A ladder of bounds on the lowest ¹Σ⁺, ³Σ⁺ and ³Π levels of LiHe₂H⁶⁺ (line, R = 2 bohr)

Two electrons move in the continuum around fixed nuclei: He(1), Li, He(2) and H lie on a line in that order, with spacing R, where R = 2. In atomic units Ĥ = h₁ + h₂ + 1/r₁₂, with h = −∇²/2 − 2/r_He(1) − 3/r_Li − 2/r_He(2) − 1/r_H. Energies omit the nuclear repulsion, 2/2 + 2·6/2 + 3/4 + 4/4 + 2/6 ≈ 9.083. The point group is C∞v, of whose rotations about the z axis only multiples of 45° are used to sort the states. In each of the sectors ¹Σ⁺ (totally symmetric), ³Σ⁺ and ³Π (transforming like x), the levels are E₀ ≤ E₁ ≤ …, with each multiplet counted once. Enclose E₀.

Bounds are rounded outwards (lower ones and ρ down, upper ones up). Percentage gaps come from the printed numbers.

The simplest bound unites the centres. With the hydrogen-like g_A = −∇²/2 − 8/r_A, h = (1/4)g_He(1) + (3/8)g_Li + (1/4)g_He(2) + (1/8)g_H, so dropping the repulsion and filling each g's shells gives at least −64 for singlets (1s²) and −40 for triplets (1s 2s). The states of h below −1.52 are counted by the eigenvalues above 1 of its Birman–Schwinger kernel. Expanding that in 2024 Sturmians, with a bound on the rest, shows that eigenvalue number 25 is at most 0.979, so there are only 24: 10×σ + 5×π + 2×δ. Gaussian orbitals |i⟩ approximate those, and 5×σ + 3×π more allow for correlation. Bounds on their residuals prove h ≥ Σ eᵢ|i⟩⟨i| − 1.52(1 − P), where P projects on all 35. These are the main ones used below, with their radius about the centre of charge, their mean inverse distance from each kind of centre (which shows where they sit) and their e:

orbital | √⟨r²⟩ | ⟨1/r_He(1)⟩ | ⟨1/r_Li⟩ | ⟨1/r_He(2)⟩ | ⟨1/r_H⟩ | e
1σ | 0.764 | 0.50 | 3.00 | 0.50 | 0.25 | −6.763
2σ | 1.61 | 0.29 | 0.57 | 1.94 | 0.46 | −4.529
3σ | 2.43 | 1.89 | 0.60 | 0.32 | 0.18 | −4.226
1π | 1.60 | 0.44 | 0.85 | 0.48 | 0.26 | −3.146
4σ | 1.8 | 0.43 | 0.81 | 0.81 | 0.45 | −2.976
5σ | 2.1 | 0.75 | 0.87 | 0.37 | 0.22 | −2.786
2π | 2.3 | 0.42 | 0.51 | 0.58 | 0.32 | −2.488
3π | 2.8 | 0.50 | 0.51 | 0.41 | 0.29 | −2.087
4π | 3.0 | 0.32 | 0.42 | 0.37 | 0.25 | −1.772

¹Σ⁺ has 15·16/2 (σ⊗σ) + 8·9/2 (π⊗π) + 2·3/2 (δ⊗δ) = 159 configurations. ³Σ⁺ has 15·14/2 (σ⊗σ) + 8·7/2 (π⊗π) + 2·1/2 (δ⊗δ) = 134 configurations. ³Π has 15·8 (σ⊗π) + 8·2 (π⊗δ) = 136 configurations. Without repulsion a configuration has its bare energy, the sum of its e. A state with an electron outside P is only known to lie above −6.763 − 1.52 = −8.283, a ceiling on every bound from these orbitals. Bazley's projection restores part of the repulsion: by Cauchy–Schwarz, 1/r₁₂ is at least the operator that is (Q r₁₂ Q)⁻¹ on a set Q of configurations and 0 elsewhere, so that replacement lowers every level.

Alone in Q, a configuration is lifted by 1/⟨r₁₂⟩, which is less than its true ⟨1/r₁₂⟩, while the others stay at their bare energies. The lowest few are:

sector | configuration | bare | ⟨r₁₂⟩ | bare + 1/⟨r₁₂⟩ | ⟨1/r₁₂⟩
¹Σ⁺ | (1σ)² | −6.763 − 6.763 = −13.526 | 0.7334 | −12.16 | 1.87
¹Σ⁺ | 1σ 2σ | −6.763 − 4.529 = −11.292 | 2.004 | −10.79 | 0.580
¹Σ⁺ | 1σ 3σ | −6.763 − 4.226 = −10.989 | 1.976 | −10.48 | 0.599
¹Σ⁺ | 1σ 4σ | −6.763 − 2.976 = −9.739 | 1.850 | −9.20 | 0.824
³Σ⁺ | 1σ 2σ | −6.763 − 4.529 = −11.292 | 2.041 | −10.80 | 0.539
³Σ⁺ | 1σ 3σ | −6.763 − 4.226 = −10.989 | 2.006 | −10.49 | 0.549
³Σ⁺ | 1σ 4σ | −6.763 − 2.976 = −9.739 | 1.932 | −9.22 | 0.675
³Σ⁺ | 1σ 5σ | −6.763 − 2.786 = −9.549 | 1.822 | −9.00 | 0.653
³Π | 1σ 1π | −6.763 − 3.146 = −9.909 | 1.589 | −9.28 | 0.749
³Π | 1σ 2π | −6.763 − 2.488 = −9.251 | 2.295 | −8.82 | 0.499
³Π | 1σ 3π | −6.763 − 2.087 = −8.850 | 2.626 | −8.47 | 0.473
³Π | 1σ 4π | −6.763 − 1.772 = −8.535 | 2.942 | −8.20 | 0.402

With Q made of all configurations of the lowest orbitals (29 s in all), each sector's first two levels are bounded as follows:

orbitals | size of Q in ¹Σ⁺ | E₀ ≥ | E₁ ≥ | size of Q in ³Σ⁺ | E₀ ≥ | E₁ ≥ | size of Q in ³Π | E₀ ≥ | E₁ ≥
1 | 1 | −12.163 | −11.292 | 0 | −11.292 | −10.989 | 0 | −9.909 | −9.251
2 | 3 | −12.157 | −10.989 | 1 | −10.989 | −10.803 | 0 | −9.909 | −9.251
3 | 6 | −12.147 | −10.784 | 3 | −10.801 | −10.490 | 0 | −9.909 | −9.251
5 | 7 | −12.142 | −10.784 | 3 | −10.801 | −10.490 | 3 | −9.279 | −9.251
7 | 16 | −12.100 | −10.762 | 10 | −10.784 | −10.479 | 5 | −9.274 | −9.251
12 | 27 | −12.096 | −10.761 | 18 | −10.783 | −10.475 | 18 | −9.259 | −8.808
18 | 47 | −12.084 | −10.756 | 34 | −10.780 | −10.469 | 36 | −9.250 | −8.806
24 | 73 | −12.079 | −10.754 | 56 | −10.778 | −10.468 | 60 | −9.249 | −8.794
30 | 109 | −12.059 | −10.752 | 88 | −10.775 | −10.463 | 98 | −9.239 | −8.785
35 | 159 | −11.962 | −10.743 | 134 | −10.771 | −10.460 | 136 | −9.226 | −8.783

For a normalized ψ of K symmetrized correlated Gaussians, λ = ⟨Ĥ⟩ is an upper bound and r = (Ĥ − λ)ψ is the residual. If λ < ρ ≤ E₁, then (Ĥ − E₀)(Ĥ − ρ) ≥ 0, which gives Temple's E₀ ≥ λ − ‖r‖²/(ρ − λ). Even with half its kinetic energy, h is certified to stay above −13.9. So with T the electrons' kinetic energy and any s > 0, Ĥ + c ≥ (T + s)/2 for c = 27.8 + s/2. Dividing the product by Ĥ + c discounts the residual's short wavelengths, and gives the weighted bound E₀ ≥ λ − μ(ρ + c)/(ρ − λ) for a certified μ ≥ 2⟨r|(T + s)⁻¹|r⟩. Both norms are rounded up far enough to cover the rounding of λ.

¹Σ⁺ has ρ = −10.743, s = 5 and c = 30.3:

K | λ | ‖r‖² | μ | Temple's bound | weighted bound | seconds
4 | −11.734 | 23.0 | 0.118 | −35.0 | −14.063 | 0.2
8 | −11.781 | 13.1 | 0.0337 | −24.5 | −12.416 | 0.4
16 | −11.799 | 9.15 | 0.0146 | −20.47 | −12.070 | 0.8
32 | −11.8058 | 5.04 | 0.00246 | −16.55 | −11.8511 | 1.8
64 | −11.80675 | 1.69 | 0.000295 | −13.40 | −11.81218 | 4.9
128 | −11.806863 | 0.755 | 2.66×10⁻⁵ | −12.517 | −11.807352 | 14
256 | −11.8068722 | 0.362 | 2.78×10⁻⁶ | −12.148 | −11.8069234 | 55

In the last row ρ − λ = 1.0638722, so the weighted bound subtracts 2.78×10⁻⁶·19.557/1.0638722 ≤ 0.0000512.

³Σ⁺ has ρ = −10.46, s = 5 and c = 30.3:

K | λ | ‖r‖² | μ | Temple's bound | weighted bound | seconds
4 | −10.634 | 21.2 | 0.191 | −132.5 | −32.413 | 0.1
8 | −10.717 | 14.3 | 0.0570 | −66.4 | −15.118 | 0.3
16 | −10.741 | 8.28 | 0.0145 | −40.3 | −11.765 | 0.8
32 | −10.748 | 5.15 | 0.00493 | −28.7 | −11.088 | 1.6
64 | −10.7505 | 2.19 | 0.000704 | −18.29 | −10.7986 | 4.6
128 | −10.75079 | 0.864 | 6.69×10⁻⁵ | −13.73 | −10.75536 | 14
256 | −10.750816 | 0.379 | 6.98×10⁻⁶ | −12.06 | −10.751293 | 50

In the last row ρ − λ = 0.290816, so the weighted bound subtracts 6.98×10⁻⁶·19.84/0.290816 ≤ 0.000477.

³Π has ρ = −8.783, s = 10 and c = 32.8 (its Gaussians also reach ³Φ, which Bazley's bound puts above −8.283):

K | λ | ‖r‖² | μ | Temple's bound | weighted bound | seconds
4 | −9.108 | 16.2 | 0.0843 | −59.0 | −15.338 | 0.3
8 | −9.171 | 11.8 | 0.0441 | −39.6 | −11.901 | 0.6
16 | −9.195 | 6.41 | 0.0115 | −24.8 | −9.866 | 1.4
32 | −9.201 | 3.58 | 0.00293 | −17.77 | −9.370 | 2.8
64 | −9.2030 | 1.95 | 0.000521 | −13.85 | −9.2328 | 6.4
128 | −9.20322 | 0.710 | 0.000117 | −10.90 | −9.20991 | 22
256 | −9.20327 | 0.494 | 2.52×10⁻⁵ | −10.38 | −9.20472 | 83

In the last row ρ − λ = 0.42027, so the weighted bound subtracts 2.52×10⁻⁵·24.017/0.42027 ≤ 0.00145.

Here are the lower bounds together. In brackets is each one's gap to the best upper bound, relative to the ionization energy (the ion's ground energy, from a separate trial function, less this level's upper bound: −6.754 + 11.806 = 5.052 for ¹Σ⁺, −6.754 + 10.750 = 3.996 for ³Σ⁺, −6.754 + 9.203 = 2.449 for ³Π).

method | ¹Σ⁺ | ³Σ⁺ | ³Π
united centres | −64 (1033%) | −40 (732%) | −40 (1258%)
bare | −13.526 (34%) | −11.292 (14%) | −9.909 (29%)
Bazley, one configuration | −12.163 (7.0%) | −10.989 (6.0%) | −9.280 (3.1%)
Bazley, 35 orbitals | −11.962 (3.1%) | −10.771 (0.51%) | −9.226 (0.93%)
Temple | −12.148 (6.8%) | −12.06 (33%) | −10.38 (48%)
weighted | −11.8069234 (0.0010%) | −10.751293 (0.012%) | −9.20472 (0.059%)
E₀ ∈ | [−11.8069234, −11.8068722] | [−10.751293, −10.750816] | [−9.20472, −9.20327]

³Σ⁺ − ¹Σ⁺ is in [1.0555792, 1.0561074], and the first row whose bound on ³Σ⁺ proves that order is "bare". ³Π − ¹Σ⁺ is in [2.6021522, 2.6036534], and the first row whose bound on ³Π proves that order is "bare". Adding at least 9.083 for the centres puts ¹Σ⁺ above −2.724, at least 4.498 above separated ground-state Li⁺ + He²⁺ + He²⁺ + H⁺ (at most −(3 − 5/16)² ≤ −7.222, by a screened 1s² trial function). Adding at least 9.083 for the centres puts ³Σ⁺ above −1.669, at least 4.831 above separated ground-state Li²⁺ + He⁺ + He²⁺ + H⁺ (−9/2 − 2 = −6.5). The lowest triplet is ³Σ⁺, as the same methods give ³Π ≥ −9.20472, ³Δ ≥ −8.389 and at least −8.283 in every other sector. The last trial functions have these means, which are not bounds (Σ runs over the electrons, and equivalent centres are averaged):

state | kinetic energy | r₁₂ | 1/r₁₂ | Σ1/r_He(1) | Σ1/r_Li | Σ1/r_He(2) | Σ1/r_H
¹Σ⁺ | 7.159 | 0.898 | 1.529 | 1.012 | 5.297 | 1.037 | 0.505
³Σ⁺ | 6.583 | 2.12 | 0.513 | 0.779 | 3.524 | 2.491 | 0.733
³Π | 5.477 | 1.85 | 0.640 | 0.914 | 3.657 | 1.001 | 0.519